Exact dimer ground states of a spin-½ chain with two dimers per cell

Each cell n ∈ ℤ has spins aₙ, bₙ, cₙ and dₙ of length ½ (ħ = 1), in that order. With Tₙ = aₙ + bₙ and Uₙ = cₙ + dₙ,

H = D + λV, D = Σₙ [0.5 Tₙ² + Uₙ²], V = Σₙ [dₙ·Tₙ₊₁ + cₙ·Tₙ + aₙ₊₁·Tₙ + bₙ₊₁·Uₙ].

Singlets on these dimers have energy 0. Bracket the range −λ₋ ≤ λ ≤ λ₊ in which no state is lower.

Bounds are rounded outwards (lower ones down, upper ones up), but values after ≈ are rounded to the nearest. Percentages come from the printed bounds.

If C is a spin, or a sum of spins, outside a dimer of total spin T, and has length at most ℓ, then −r T²/2 ≤ C·T ≤ ℓ T²/2, with r = 1 for ℓ = ½ and ℓ + 1 otherwise, the triplet being the worst case. H ≥ 0 as long as each dimer's term in D pays for its terms in λV.

For λ > 0, the terms of V, grouped by dimer, obey (dₙ₋₁ + cₙ + aₙ₊₁)·Tₙ ≥ −(5/2) Tₙ²/2 and bₙ₊₁·Uₙ ≥ −Uₙ²/2, so λ₊ ≥ 2/5. H is also the sum of the translates of

0.2 T₁² + 0.3 T₂² + 0.9 U₁² + 0.1 U₂² + λ[d₁·T₂ + 0.6 c₁·T₁ + 0.4 c₂·T₂ + 0.5 a₂·T₁ + 0.5 a₃·T₂ + b₂·U₁],

which on a₁…a₃ first turns negative at |λ| = 0.6375 for total spin ½, 0.7022 for 3/2, 1.0807 for 5/2 and 2.8970 for 7/2 (and no sooner for any other), so λ₊ ≥ 0.637.

Any state with ⟨λV⟩ < 0 wins once |λ| > ⟨D⟩/|⟨V⟩|. Trial states that gained little or nothing are left out. As a product state that repeats every two cells, couple c₁ + b₂ (spin 1) with d₁ to total spin ½, pointing down, so that, for example, ⟨c₁·d₁⟩ = −1/2, ⟨cᶻ₁⟩ = −1/3 and ⟨dᶻ₁⟩ = 1/6; likewise c₂ + b₃ with d₂, pointing up; point a₁ up and a₂ down. Per cell this has ⟨D⟩ = 17/12 and ⟨V⟩ = −55/36, so λ₊ ≤ 51/55 ≈ 0.9273. The best state of a finite run, with singlets elsewhere, gives λ₊ ≤ 0.8949 on a₁…b₂ (total spin 0), 0.8382 on c₁…b₃ (0), 0.7964 on a₁…b₃ (0) and 0.7531 on c₁…b₄ (0). Matrix-product states of bond dimension χ give λ₊ ≤ 1.5054/2.1336 ≤ 0.7056 (χ = 4), 1.2425/1.8729 ≤ 0.6635 (χ = 8) and 1.1626/1.7601 ≤ 0.6606 (χ = 16). The shares printed above for a₁…a₃ are rounded, so its optimized bound below is higher. Sharing each term among its copies in a cluster, equally or optimally, gives these lower bounds on λ₊:

best cluster tried of each length | equal shares | optimized | short of 0.6606 by | time
a₁…b₂ | 0.5709 | 0.575 | 13% | 0.03 s
c₁…a₃ | 0.583 | 0.597 | 9.6% | 0.03 s
c₁…b₃ | 0.545 | 0.597 | 9.6% | 0.06 s
a₁…a₃ | 0.515 | 0.6379 | 3.4% | 0.09 s
a₁…b₃ | 0.593 | 0.642 | 2.8% | 0.2 s
a₁…c₃ | 0.592 | 0.642 | 2.8% | 0.7 s
c₁…b₄ | 0.569 | 0.644 | 2.5% | 4 s

So 0.644 ≤ λ₊ ≤ 0.6606. The lower bound comes from the row c₁…b₄, and the upper from the state with χ = 16, by separate certificates that are not printed.

For λ < 0, the terms of −V, grouped by dimer, obey −(dₙ₋₁ + cₙ + aₙ₊₁)·Tₙ ≥ −(3/2) Tₙ²/2 and −bₙ₊₁·Uₙ ≥ −(1/2) Uₙ²/2, so λ₋ ≥ 2/3.

As a product state that repeats every cell, point a₁, b₁, c₁, d₁ up. Per cell this has ⟨D⟩ = 3 and ⟨V⟩ = 2, so λ₋ ≤ 3/2. Finite runs give λ₋ ≤ 1.3570 on c₁…b₃ (total spin 1), 1.3200 on c₁…d₃ (1) and 1.2600 on c₁…b₄ (1). Matrix-product states give λ₋ ≤ 0.75538/0.60510 ≤ 1.2484 (χ = 8), 0.60735/0.49265 ≤ 1.2329 (χ = 16) and 0.61609/0.50042 ≤ 1.2312 (χ = 32). Clusters give these lower bounds on λ₋:

best cluster tried of each length | equal shares | optimized | short of 1.2312 by | time
a₁…b₂ | 0.931 | 1.178 | 4.3% | 0.03 s
a₁…c₂ | 1.002 | 1.178 | 4.3% | 0.03 s
a₁…d₂ | 1.032 | 1.178 | 4.3% | 0.06 s
a₁…a₃ | 0.869 | 1.180 | 4.2% | 0.09 s
a₁…b₃ | 0.988 | 1.196 | 2.9% | 0.2 s
a₁…c₃ | 1.001 | 1.196 | 2.9% | 0.7 s
a₁…d₃ | 0.978 | 1.196 | 2.9% | 4 s

So 1.196 ≤ λ₋ ≤ 1.2312. The lower bound comes from the row a₁…b₃, and the upper from the state with χ = 32, by separate certificates that are not printed.